Rydberg blockade on a king's graph with vacancies (14 atoms), at detuning Δ = 3

14 atoms sit on a square grid of spacing 1 (dots are empty):
  1  .  .  2  3
  4  5  6  7  8
  .  9 10 11  .
  . 12 13 14  .
A radius of 1.6 blockades 32 pairs. No such pair may be doubly excited. In units of half the Rabi frequency, H = −Σ σˣᵢ − Δk on the allowed configurations, where k counts excited atoms and Δ = 3. Bound the lowest energy E₀.

Bounds, including those on Hψ/ψ, ⟨k⟩ and the cliques' levels, are rounded outwards (lower ones down, upper ones up). Widths come from the printed bounds.

Keeping the blockade only inside the cliques {1,4}, {2,3,7,8}, {5,6,9,10}, {11,13,14}, {12} enlarges the space, which can only lower the energy. Each clique is then a superatom whose drive grows as √size, with lowest level −(3 + √(9 + 4×4))/2 = −4, −(3 + √(9 + 4×3))/2 > −3.792, −(3 + √(9 + 4×2))/2 > −3.562 and −(3 + √(9 + 4×1))/2 > −3.303, so E₀ ≥ −2×4 − 3.792 − 3.562 − 3.303 = −18.657.

Off-diagonal elements are ≤ 0, so E₀ ≥ min Hψ/ψ for any ψ > 0 (Barta). The N(k) configurations with k excitations leave at most F(k) atoms free to be excited. Take ψ = 1.33ᵏ. Then Hψ/ψ (last column) is lowest for an excited set that leaves the most free:
k | N | such a set | its free atoms | F | −k/1.33 − 3k − 1.33F ≥
0 | 1 | {} | {1…14} | 14 | −18.62
1 | 14 | {1} | {2,3,6…14} | 11 | −18.39
2 | 59 | {12,14} | {1…8} | 8 | −18.15
3 | 89 | {1,12,14} | {2,3,6,7,8} | 5 | −17.91
4 | 40 | {1,6,12,14} | {3,8} | 2 | −17.67
5 | 4 | {1,3,6,12,14} | {} | 0 | −18.76
So this ψ gives E₀ ≥ −18.76. From above, ψ = 5ᵏ weights the rows by N×25ᵏ, mostly k = 3 (2.5%), k = 4 (27.8%) and k = 5 (69.6%). The unrounded weights give ⟨k⟩ ≥ 4.669, so E₀ ≤ −(3 + 2/5)⟨k⟩ ≤ −15.87.

Now let ψ be any function of k. Barta gives E₀ ≥ −18.13 if every ratio r(k) = ψ(k+1)/ψ(k) has F(k)r(k) ≤ 18.13 − 3k − k/r(k−1). Rounding each down:
  r(0) = 18.13/14 → 1.295
  r(1) = (18.13 − 3 − 1/1.295)/11 → 1.305
  r(2) = (18.13 − 6 − 2/1.305)/8 → 1.324
  r(3) = (18.13 − 9 − 3/1.324)/5 → 1.372
  r(4) = (18.13 − 12 − 4/1.372)/2 → 1.607
and finally 18.13 − 15 − 5/1.607 ≈ 0.019 ≥ 0. This is a tridiagonal eigenproblem with squared off-diagonals (k+1)F(k) = 14, 22, 24, 20, 10. Rayleigh's upper bound replaces F(k) by its mean (k+1)N(k+1)/N(k), giving 14, 2²×59/14 ≈ 16.9, 3²×89/59 ≈ 13.6, 4²×40/89 ≈ 7.19, 5²×4/40 ≈ 2.50.

Or each excited atom brings its own factor:
atoms | neighbours | factor | true occupation ≈
1 | 1: {4,5} | 1.71 | 0.43
3 | 3: {2,7,8} | 1.66 | 0.43
4 | 4: {1,5,9} | 1.71 | 0.43
12 | 12: {9,10,13} | 2.57 | 0.91
14 | 14: {10,11,13} | 2.55 | 0.91
2 | 2: {3,6,7,8} | 0.65 | 0.001
8 | 8: {2,3,7,11} | 1.66 | 0.43
5 | 5: {1,4,6,9,10} | 0.51 | 0.001
13 | 13: {9,10,11,12,14} | 0.26 | 0.001
6 | 6: {2,5,7,9,10,11} | 2.35 | 0.91
7 | 7: {2,3,6,8,10,11} | 0.38 | 0.001
9 | 9: {4,5,6,10,12,13} | 0.56 | 0.0004
11 | 11: {6,7,8,10,13,14} | 0.67 | 0.0004
10 | 10: {5,6,7,9,11,12,13,14} | 0.16 | <0.0001
Of the 207 configurations, none is worse than the first of these three:
  {13} excited, {1…8} free: −3 − 1/0.26 − 2×1.71 − 0.65 − 2×1.66 − 0.51 − 2.35 − 0.38 ≥ −17.477
  {4,6,8,13} excited, none free: −12 − 1/1.71 − 1/2.35 − 1/1.66 − 1/0.26 ≥ −17.459
  {3,4,6,13} excited, none free: −12 − 1/1.66 − 1/1.71 − 1/2.35 − 1/0.26 ≥ −17.459
So E₀ ≥ −17.477, against −18.76 with one factor.

Barta's and Rayleigh's bounds, each optimized separately, with parameters counted after symmetry and widths relative to the 2.0459 that driving provably gains below −15:
  ψ(k), from the two tridiagonal eigenvalues (5 parameters): [−18.1214, −15.9555], 106%
  a factor per excited atom (14 parameters): [−17.3952, −17.0451], 17%
  × a function of k (18 parameters): [−17.1354, −17.0453], 4.4%
  × a factor per free atom (28 parameters, 0.1 s): [−17.0531, −17.0459], 0.35%
  × pair factors at distance 2 in the blockade graph (56 parameters, 0.2 s): [−17.0485, −17.0459], 0.13%
  eigenvector (all 207 configurations): [−17.0460, −17.0459]

Eigenvectors also give E₀ ≥ −15.9405 at Δ = 2.75 and −18.1683 at 3.25. By concavity in Δ, the ground state's ⟨k⟩ lies between 4(17.0459 − 15.9405) = 4.4216 and 4(18.1683 − 17.0459) = 4.4896. So a measurement finds one of the 4 maximum independent sets with probability ≥ ⟨k⟩ − 4 ≥ 0.4216 (numerically 0.56).